Sharing out the kinetic energy in H₁₂¹¹⁺ as a hexagonal prism

Nuclei 1–6 (charge 1) are at height z = 0.4, 1 from the z axis, at azimuths 0°, 60°, …, 300°; nuclei 7–12 (charge 1) are at height z = −0.4, 1 from the z axis, at azimuths 0°, 60°, …, 300°. They are held fixed. An electron in ℝ³, at distances r₁, …, r₁₂ from them, has H = −½Δ − 1/r₁ − … − 1/r₁₂ in atomic units. How well do fragments of fewer than 12 nuclei bound its ground energy E from below?

Bounds are rounded outwards (lower ones down, upper ones up). Gaps, and the percentages of them closed, come from the printed bounds.

The point group D₆h makes all 12 sites equivalent. The distances are
site | to 1–12
1 | 0.8, 1 (×2), 1.28 (×2), 1.73 (×2), 1.91 (×2), 2, 2.15

If H is an average of Hamiltonians with charges on fewer sites, E is at least the average of their ground energies, since H's ground state is a trial state for each of these fragments. If each fragment's weight is shared among its images under D₆h, it's enough to match the total charge 12 on {1–12}. Single atoms do best with charge 12 each, which gives E ≥ −72. For more sites, a search with linear programs picks weights, and charges in steps of 0.5. Beyond pairs it skips some sets of sites, favouring the most spread out. Pairs are certified in spheroidal coordinates, larger fragments by Birman–Schwinger.

With nearest-neighbour pairs:
−½Δ − 6/r₁ − 6/r₇ (sites 0.8 apart) ≥ −26.51, weight 1
Its images average to H, so E ≥ −26.51.

With all pairs:
−½Δ − 6/r₁ − 6/r₁₀ (sites 2.15 apart) ≥ −20.79, weight 1
Its images average to H, so E ≥ −20.79.

With triples:
−½Δ − 4/r₁ − 4/r₃ − 4/r₁₁ (sites 1.73, 1.91, 1.91 apart) ≥ −12.63, weight 1
Its images average to H, so E ≥ −12.63.

With quadruples:
−½Δ − 3/r₁ − 3/r₄ − 3/r₈ − 3/r₁₁ (sites 2, 1.28, 1.91, 1.91, 1.28, 2 apart) ≥ −10.71, weight 1
Its images average to H, so E ≥ −10.71.

With quintuples:
−½Δ − 2.5/r₁ − 2/r₃ − 2.5/r₅ − 2.5/r₈ − 2.5/r₁₀ (sites 1.28 or more apart) ≥ −10.23, weight 1
Its images average to H, so E ≥ −10.23.

With sextuples:
−½Δ − 2/r₁ − 2/r₃ − 2/r₅ − 2/r₈ − 2/r₁₀ − 2/r₁₂ (sites 1.28 or more apart) ≥ −9.72, weight 1
Its images average to H, so E ≥ −9.72.

All 12 nuclei together, with 18 Sturmian shells each, give −9.5319 ≤ E ≤ −9.5302 in 2.8 s. Gaps are measured from −9.5302.
fragments | site sets tried | lower | gap/(−E) | previous gap closed | added time
atoms | 1 | −72 | 655% | – | –
nearest-neighbour pairs | 1 | −26.51 | 178% | 73% | 50 ms
all pairs | 7 | −20.79 | 118% | 34% | 0.3 s
triples | 4 | −12.63 | 33% | 72% | 5.3 s
quadruples | 4 | −10.71 | 12% | 62% | 10 s
quintuples | 4 | −10.23 | 7.3% | 41% | 17 s
sextuples | 4 | −9.72 | 2.0% | 73% | 12 s

By weight, the chosen pairs are 2.15 apart, against 1.53 over all 66 pairs. Searching again without one pair and its equivalents takes −20.79 to −21.01 for {1,10}. The pair bound lets each fragment choose its own state, with these uncertified moments:
state | ⟨−½Δ⟩ | ⟨1/r⟩ at 1–12
{1,10}, charges 6, 6 | 18.0 | 3.23
all 12 | 1.4 | 0.910
On average they pay 18.0 of kinetic energy for 38.8 of attraction, where the real state pays 1.4 for 10.9.

The nuclei repel by at least 47.87, so the −26.51 from nearest-neighbour pairs, unlike the atoms' bound, puts this geometry above −0.5, the energy of hydrogen and 11 distant bare nuclei.